Critical couplings of the well e^(−r) + e^(−8r), from Birman–Schwinger traces

In the continuum in three dimensions, H = −∇² − g v(r) (ħ = 1, mass ½), with v(r) = e^(−r) + e^(−8r). Bound states with ℓ = 0 appear at couplings g₁ < g₂ < …. Bound the first two from the sums Tₙ = Σⱼ gⱼ⁻ⁿ, then repeat for v multiplied by e^(−r) and for v multiplied by r.

Bounds are rounded outwards (lower ones down, upper ones up). Percentages come from the printed numbers.

At zero energy the reduced radial function obeys f″ = −g v f. Starting from f(∞) = 1, it is regular when the Jost function D(g) = f(0) vanishes. In f = Σ(−g)ⁿfₙ, with f₀ = 1, each fₙ₊₁ is v fₙ integrated twice from infinity. With D = Σ(−g)ⁿdₙ:

v f₀ = e^(−r) + e^(−8r)
f₁ = e^(−r) + e^(−8r)/64
d₁ = 1 + 1/64 = 65/64 = 1.015625
v f₁ = e^(−2r) + 65e^(−9r)/64 + e^(−16r)/64
f₂ = e^(−2r)/4 + 65e^(−9r)/5184 + e^(−16r)/16384
d₂ = 1/4 + 65/5184 + 1/16384 = 348497/1327104 ≈ 0.2625996
d₃ ≈ 0.03044687, d₄ ≈ 0.001995685, d₅ ≈ 0.00008397687, d₆ ≈ 2.458904×10⁻⁶

Decimals are shown rounded, and later steps use unrounded values. D is the determinant Π(1 − g/gⱼ) of a positive kernel, so T₁ = d₁, T₂ = d₁T₁ − 2d₂, and so on by Newton's identities:

T₂ = 4225/4096 − 348497/663552 = 335953/663552 ≈ 0.50629491
T₃ = 21836945/42467328 − 22652305/84934656 + 18683807809/204550963200 ≈ 0.33884363
T₄ ≈ 0.34413807 − 0.13295285 + 0.030922599 − 0.0079827382 ≈ 0.23412508
T₅ ≈ 0.16261119, T₆ ≈ 0.11304769

Positivity means Tₙ^(−1/n) < g₁ < Tₙ₋₁/Tₙ. By Bonferroni's inequalities, the first zero of D cut off at order n is a lower bound for odd n and an upper one for even n. A validated node count gives 1.43811455 < g₁ < 1.43811456, and brackets give each printed bound's relative error, from the middle of that interval.

n | Tₙ^(−1/n) | Tₙ₋₁/Tₙ | zero at order n
1 | 0.98 (32%) | none | 0.98 (32%)
2 | 1.405 (2.3%) | 2.01 (40%) | none
3 | 1.4343 (0.27%) | 1.495 (4.0%) | 1.420 (1.3%)
4 | 1.43759 (0.036%) | 1.4473 (0.64%) | 1.4393 (0.082%)
5 | 1.438036 (0.0055%) | 1.4398 (0.12%) | 1.438065 (0.0034%)
6 | 1.438102 (0.00087%) | 1.43844 (0.023%) | 1.4381161 (0.00011%)

Four traces also define a 2×2 Ritz problem, (T₁ − gT₂)(T₃ − gT₄) = (T₂ − gT₃)², or g² − 17.79700g + 23.59468 = 0. Its roots G₁ ≈ 1.44272 and G₂ ≈ 16.354 give g₁ ≤ 1.4428, 2.0 times closer than T₃/T₄, and g₂ ≤ 16.36. Taking G₂⁻⁴ ≈ 0.0000140 out of T₄ raises that trace's bound from 1.437599 to g₁ ≥ 1.437621, which removes 4.3% of its error. Taking G₁⁻² ≈ 0.48044 out of T₂ gives g₂ ≥ 6.21, which is 17% below the node count's g₂ ≈ 7.4505.

For v multiplied by e^(−r):
v f₀ = e^(−2r) + e^(−9r)
f₁ = e^(−2r)/4 + e^(−9r)/81
d₁ = 1/4 + 1/81 = 85/324 ≈ 0.2623457
v f₁ = e^(−4r)/4 + 85e^(−11r)/324 + e^(−18r)/81
f₂ = e^(−4r)/64 + 85e^(−11r)/39204 + e^(−18r)/26244
d₂ = 1/64 + 85/39204 + 1/26244 = 905977/50808384 ≈ 0.01783125
d₃ ≈ 0.0005448806, d₄ ≈ 9.414217×10⁻⁶
T₂ = 7225/104976 − 905977/25404192 = 842473/25404192 ≈ 0.03316276
T₃ ≈ 0.0087001055 − 0.0046779514 + 0.0016346417 ≈ 0.005656796
T₄ ≈ 0.0014840359 − 0.0005913334 + 0.0001429471 − 0.0000376569 ≈ 0.0009979927
Then g² − 67.67026g + 350.3373 = 0, so 5.6263 ≤ g₁ ≤ 5.649 and, from T₂, 23.4 ≤ g₂ ≤ 62.1.

For v multiplied by r:
v f₀ = r e^(−r) + r e^(−8r)
f₁ = (2 + r)e^(−r) + (1/256 + r/64)e^(−8r)
d₁ = 2 + 1/256 = 513/256 ≈ 2.003906
v f₁ = (2r + r²)e^(−2r) + (513r/256 + 65r²/64)e^(−9r) + (r/256 + r²/64)e^(−16r)
f₂ = (7/8 + r + r²/4)e^(−2r) + (1799/279936 + 5657r/186624 + 65r²/5184)e^(−9r) + (7/2097152 + r/32768 + r²/16384)e^(−16r)
d₂ = 7/8 + 1799/279936 + 7/2097152 ≈ 0.8814298
d₃ ≈ 0.1660293, d₄ ≈ 0.01729361
T₂ = 263169/65536 − 4042652621/2293235712 ≈ 2.252781
T₃ ≈ 4.514361 − 1.766303 + 0.4980879 ≈ 3.246146
T₄ ≈ 6.504973 − 1.985668 + 0.3327072 − 0.06917446 ≈ 4.782838
Then g² − 9.575600g + 6.028015 = 0, so 0.67621 ≤ g₁ ≤ 0.6775 and, from T₂, 3.68 ≤ g₂ ≤ 8.90.

In these two cases node counts give g₁ ≈ 5.6286 and 0.67631, and g₂ ≈ 28.134 and 4.2977, so g₂/g₁ goes from 5.18 to 5.00 and 6.35. Bargmann's 1/T₁ now falls short of g₁ by 32% and 26%, and T₂^(−1/2) by 2.4% and 1.5%.